Grand potential of free fermions on a three-dimensional net with coordination 5, 6 and 8 at T = 1

The infinite net has sites A, B, C and D in each cell (r₁,r₂,r₃). The bonds are A–A(0,0,1), A–B, A–B(−1,0,0), A–C(−1,0,0), A–C(−1,−1,0), A–D, A–D(0,−1,0), B–C, B–D, B–D(0,−1,0), C–C(0,0,1), C–D and their translates, where a bare letter means cell 0. Spinless fermions hop with the one-particle matrix h, whose elements are −1 on every bond, at zero chemical potential. With Boltzmann's constant 1, bound W = −T ln 2 − Ω, where Ω is the grand potential per site.

Bounds are rounded outwards (lower ones down, upper ones up), and the gaps between them come from the printed numbers. The factor by which the site weights grow is rounded up to a multiple of 1/2.

Over h's eigenvalues ε, Ω = ⟨ε⟩/2 − T⟨ln 2cosh(ε/2T)⟩. So W is the mean of g(x) = ln cosh((1/2)√x) over the spectrum of x = h². As a sum of T ln(1 + x/ν²) over Matsubara frequencies ν, g has derivatives of alternating sign. The absolute entries of h map the site weights (6, 4, 5, 4) to (38, 25, 30, 25), at most 13/2 times as much, so x ≤ 169/4.

Summing the squares in a row of hᵏ gives the diagonal of h²ᵏ.
At A, h²: 8×1² = 8; h⁴: 8² + 10×2² + 20×1² = 124; h⁶: 4×17² + 15² + 2×14² + 13² + 6² + 6×5² + 6×4² + 18×3² + 18×2² + 26×1² = 2484.
At B, h²: 5×1² = 5; h⁴: 5² + 4×2² + 19×1² = 60; h⁶: 14² + 13² + 3×11² + 8² + 6×4² + 12×3² + 21×2² + 28×1² = 1108.
At C, h²: 6×1² = 6; h⁴: 6² + 8×2² + 16×1² = 84; h⁶: 2×17² + 3×13² + 11² + 5² + 8×4² + 18×3² + 21×2² + 19×1² = 1624.
At D, h²: 5×1² = 5; h⁴: 5² + 6×2² + 15×1² = 64; h⁶: 15² + 14² + 13² + 2×11² + 6² + 5² + 5×4² + 14×3² + 16×2² + 29×1² = 1192.

For k = 0, 1, …, the moments mₖ = ⟨xᵏ⟩ begin 1, 6, 83, 1602, 37089, 1928567/2, 27153542, 1618540565/2. The means of (169/4 − x)xᵏ begin 145/4, 341/2, 7619/4, 61191/2, 2410907/4, 108699487/8.

A Gauss, Radau or Lobatto rule replaces the spectrum by a few weighted nodes with the same moments up to order K, fixing none, one or both ends of x's range as nodes. The others are the roots of a polynomial that is orthogonal under the weight which vanishes at those ends. The rule integrates a Hermite interpolant of g, whose remainder has one sign, so rules with a node at 0 give lower bounds and the others upper bounds.
K = 1: Lobatto gives (145/169) g(0) + (24/169) g(169/4), so W ≥ 0.363.
   Gauss gives g(6), so W ≤ 0.615.
K = 2: Radau gives (47/83) g(0) + (36/83) g(83/6), so W ≥ 0.516.
   Radau gives 0.9655 g(682/145) + 0.03453 g(169/4) ≈ 0.4822 + 0.0883, so W ≤ 0.571.
K = 3: Lobatto gives 0.49676 g(0) + 0.49108 g(7619/682) + 0.012163 g(169/4) ≈ 0 + 0.497 + 0.031, so W ≥ 0.528.
   Gauss, from the roots of 47x² − 1104x + 2723, gives 0.8211 g(2.800) + 0.1789 g(20.69) ≈ 0.259 + 0.285, so W ≤ 0.544.
K = 4: Radau, from the roots of 2723x² − 89568x + 511983, gives 0.39178 g(0) + 0.52452 g(7.3654) + 0.083701 g(25.528) ≈ 0 + 0.3818 + 0.1540, so W ≥ 0.5358.
   Radau, from the roots of 639631x² − 12549232x + 25415363, gives 0.7618 g(2.293) + 0.23318 g(17.326) + 0.005038 g(169/4) ≈ 0.2002 + 0.3273 + 0.0129, so W ≤ 0.5404.
K = 5: Lobatto, from the roots of x² − 28.007x + 133.44, gives 0.3488 g(0) + 0.5258 g(6.088) + 0.1229 g(21.92) + 0.002512 g(169/4) ≈ 0 + 0.3270 + 0.2036 + 0.0064, so W ≥ 0.5370.
   Gauss, from the roots of 401168x³ − 17474629x² + 175938240x − 247906369, gives 0.664829 g(1.67791) + 0.2949293 g(12.56083) + 0.0402419 g(29.3206) ≈ 0.130660 + 0.326605 + 0.081237, so W ≤ 0.5386.

Gaps are relative to the last row's midpoint, W ≈ 0.538, and some odd K are skipped.
K | W ≥ | W ≤ | gap/W
6 | 0.53767 | 0.53816 | 0.091%
7 | 0.53778 | 0.53795 | 0.032%
8 | 0.537848 | 0.537904 | 0.010%
10 | 0.5378684 | 0.5378750 | 0.0012%
12 | 0.53787086 | 0.53787166 | 0.00015%
13 | 0.53787104 | 0.53787133 | 5.4×10⁻⁵%
These rules and 14 exact moments took 0.6 s. The high-temperature series begins 3/4 − 83/192 + 89/160 − 70057/71680 ≈ −0.1034, with growing terms from the second on. Over a range of T, K = 8 gives:
T | W ≥ | W ≤
4 | 0.181235 | 0.181236
2 | 0.333266 | 0.333267
1 | 0.537848 | 0.537904
1/2 | 0.7300 | 0.7330
1/4 | 0.856 | 0.875

The derivatives of ½√x tanh(√x/2T) and of √x alternate too. At K = 13, the first gives the energy −0.8428686 ≤ ⟨H − μN⟩ ≤ −0.8428647 per site, hence for the entropy s = (⟨H − μN⟩ − Ω)/T, 0.3881496 ≤ s ≤ 0.3881539. The second gives −1.034 ≤ Ω ≤ −1.007 at T = 0.